Local energies for two electrons on a graph of six sites and seven bonds

The bonds ⟨ij⟩ are 1–2, 2–3, 2–4, 3–4, 3–5, 4–5, 5–6. An up and a down electron hop with amplitude −t, and have energy U on the same site and V on bonded sites. Enclose the lowest eigenvalue E₀ for
  (a) t = 1; U = −4; V = 3
  (b) t = 2; U = −2; V = −1
  (c) t = 1; U = 4; V = 2

Bounds are rounded outwards (lower ones down, upper ones up). Percentages come from the rounded numbers as printed.

(a) Let ψ depend on the particles' sites, in the order named. No off-diagonal element is positive, so by Perron–Frobenius some ground state is nonnegative and has every symmetry. Up to the site permutations (3 4) and (1 6)(2 5), and exchanging the electrons, the amplitudes (with their weights) are ψ₁ on [1,1] (2), ψ₂ on [1,2] (4), ψ₃ on [1,3] (8), ψ₄ on [1,5] (4), ψ₅ on [1,6] (2), ψ₆ on [2,2] (2), ψ₇ on [2,3] (8), ψ₈ on [2,5] (2), ψ₉ on [3,3] (2), ψ₁₀ on [3,4] (2). The weight w counts the configurations that share an amplitude. H is symmetric for the squared norm Σ wψ², and ⟨H⟩ = Σ wψ(Hψ)/Σ wψ². On the amplitudes, H acts as
  (Hψ)₁ = −4ψ₁ − 2ψ₂
  (Hψ)₂ = −ψ₁ + 3ψ₂ − 2ψ₃ − ψ₆
  (Hψ)₃ = −ψ₂ − ψ₃ − ψ₄ − ψ₇
  (Hψ)₄ = −2ψ₃ − ψ₅ − ψ₈
  (Hψ)₅ = −2ψ₄
  (Hψ)₆ = −2ψ₂ − 4ψ₆ − 4ψ₇
  (Hψ)₇ = −ψ₃ − ψ₆ + 2ψ₇ − ψ₈ − ψ₉ − ψ₁₀
  (Hψ)₈ = −2ψ₄ − 4ψ₇
  (Hψ)₉ = −4ψ₇ − 4ψ₉ − 2ψ₁₀
  (Hψ)₁₀ = −4ψ₇ − 2ψ₉ + 3ψ₁₀
The row sums are −6, −1, −4, −4, −2, −10, −3, −6, −10, −3, so E₀ ≥ −10 (Gershgorin).

For any positive ψ, the lowest level is a weighted average of the entry-by-entry ratios Hψ/ψ, as the overlap of ψ with that nonnegative ground state shows. So the least ratio is a lower bound (Barta), while ⟨H⟩ is an upper bound. ψ = (1, 1, 1, 1, 1, 5, 2, 2, 5, 2) gives Hψ = (−6, −5, −5, −5, −2, −30, −11, −10, −32, −12), with ratios −6, −5, −5, −5, −2, −6, −5.5, −5, −6.4, −6. The least gives E₀ ≥ −32/5 = −6.4, and ⟨H⟩ = (−12 − 20 − 40 − 20 − 4 − 300 − 176 − 40 − 320 − 48)/(2 + 4 + 8 + 4 + 2 + 50 + 32 + 8 + 50 + 8) = −35/6 ≤ −5.8333.

ψ = (2, 2, 2, 2, 1, 12, 5, 4, 16, 6) gives Hψ = (−12, −12, −11, −9, −4, −72, −30, −24, −96, −34), with ratios of about −6, −6, −5.5, −4.5, −4, −6, −6, −6, −6, −5.67. The least gives E₀ ≥ −6, and ⟨H⟩ = (−48 − 96 − 176 − 72 − 8 − 1728 − 1200 − 192 − 3072 − 408)/(8 + 16 + 32 + 16 + 2 + 288 + 200 + 32 + 512 + 72) = −3500/589 ≤ −5.9422.

Hence −6 ≤ E₀ ≤ −5.9422, a gap of 3.0% of the trial energy's depth below the best unsymmetrized configuration (at −4). Numerically (uncertified) E₀ ≈ −5.9544, so the lower bound has 79% of the slack.

(b) Now
  (Hψ)₁ = −2ψ₁ − 4ψ₂
  (Hψ)₂ = −2ψ₁ − ψ₂ − 4ψ₃ − 2ψ₆
  (Hψ)₃ = −2ψ₂ − 2ψ₃ − 2ψ₄ − 2ψ₇
  (Hψ)₄ = −4ψ₃ − 2ψ₅ − 2ψ₈
  (Hψ)₅ = −4ψ₄
  (Hψ)₆ = −4ψ₂ − 2ψ₆ − 8ψ₇
  (Hψ)₇ = −2ψ₃ − 2ψ₆ − 3ψ₇ − 2ψ₈ − 2ψ₉ − 2ψ₁₀
  (Hψ)₈ = −4ψ₄ − 8ψ₇
  (Hψ)₉ = −8ψ₇ − 2ψ₉ − 4ψ₁₀
  (Hψ)₁₀ = −8ψ₇ − 4ψ₉ − ψ₁₀
The row sums are −6, −9, −8, −8, −4, −14, −13, −12, −14, −13, so E₀ ≥ −14.

ψ = (1, 2, 2, 2, 1, 5, 5, 4, 6, 6) gives Hψ = (−10, −22, −22, −18, −8, −58, −61, −48, −76, −70), with ratios of about −10, −11, −11, −9, −8, −11.6, −12.2, −12, −12.67, −11.67. The least gives E₀ ≥ −38/3 ≥ −12.6667, and ⟨H⟩ = (−20 − 176 − 352 − 144 − 16 − 580 − 2440 − 384 − 912 − 840)/(2 + 16 + 32 + 16 + 2 + 50 + 200 + 32 + 72 + 72) = −2932/247 ≤ −11.8704.

ψ = (2, 5, 5, 4, 2, 14, 15, 12, 19, 18) gives Hψ = (−24, −57, −58, −48, −16, −168, −181, −136, −230, −214), with ratios of about −12, −11.4, −11.6, −12, −8, −12, −12.07, −11.33, −12.11, −11.89. The least gives E₀ ≥ −230/19 ≥ −12.1053, and ⟨H⟩ = (−96 − 1140 − 2320 − 768 − 64 − 4704 − 21720 − 3264 − 8740 − 7704)/(8 + 100 + 200 + 64 + 8 + 392 + 1800 + 288 + 722 + 648) = −1684/141 ≤ −11.9432.

Hence −12.1053 ≤ E₀ ≤ −11.9432, a gap of 1.6% of the trial energy's depth below the best unsymmetrized configuration (at −2). Numerically E₀ ≈ −11.9512, so the lower bound has 95% of the slack.

(c) Now
  (Hψ)₁ = 4ψ₁ − 2ψ₂
  (Hψ)₂ = −ψ₁ + 2ψ₂ − 2ψ₃ − ψ₆
  (Hψ)₃ = −ψ₂ − ψ₃ − ψ₄ − ψ₇
  (Hψ)₄ = −2ψ₃ − ψ₅ − ψ₈
  (Hψ)₅ = −2ψ₄
  (Hψ)₆ = −2ψ₂ + 4ψ₆ − 4ψ₇
  (Hψ)₇ = −ψ₃ − ψ₆ + ψ₇ − ψ₈ − ψ₉ − ψ₁₀
  (Hψ)₈ = −2ψ₄ − 4ψ₇
  (Hψ)₉ = −4ψ₇ + 4ψ₉ − 2ψ₁₀
  (Hψ)₁₀ = −4ψ₇ − 2ψ₉ + 2ψ₁₀
The row sums are 2, −2, −4, −4, −2, −2, −4, −6, −2, −4, so E₀ ≥ −6.

ψ = (1, 2, 4, 4, 2, 3, 4, 6, 3, 4) gives Hψ = (0, −8, −14, −16, −8, −8, −16, −24, −12, −14), with ratios of about 0, −4, −3.5, −4, −4, −2.67, −4, −4, −4, −3.5. The least gives E₀ ≥ −4, and ⟨H⟩ = (−64 − 448 − 256 − 32 − 48 − 512 − 288 − 72 − 112)/(2 + 16 + 128 + 64 + 8 + 18 + 128 + 72 + 18 + 32) = −916/243 ≤ −3.7695.

ψ = (2, 5, 8, 9, 5, 6, 9, 14, 7, 9) gives Hψ = (−2, −14, −31, −35, −18, −22, −35, −54, −26, −32), with ratios of about −1, −2.8, −3.875, −3.89, −3.6, −3.67, −3.89, −3.86, −3.71, −3.56. The least gives E₀ ≥ −35/9 ≥ −3.8889, and ⟨H⟩ = (−8 − 280 − 1984 − 1260 − 180 − 264 − 2520 − 1512 − 364 − 576)/(8 + 100 + 512 + 324 + 50 + 72 + 648 + 392 + 98 + 162) = −4474/1183 ≤ −3.7819.

Hence −3.8889 ≤ E₀ ≤ −3.7819, a gap of 2.8% of the trial energy's depth below the best unsymmetrized configuration (at 0). Numerically E₀ ≈ −3.7979, so the lower bound has 85% of the slack.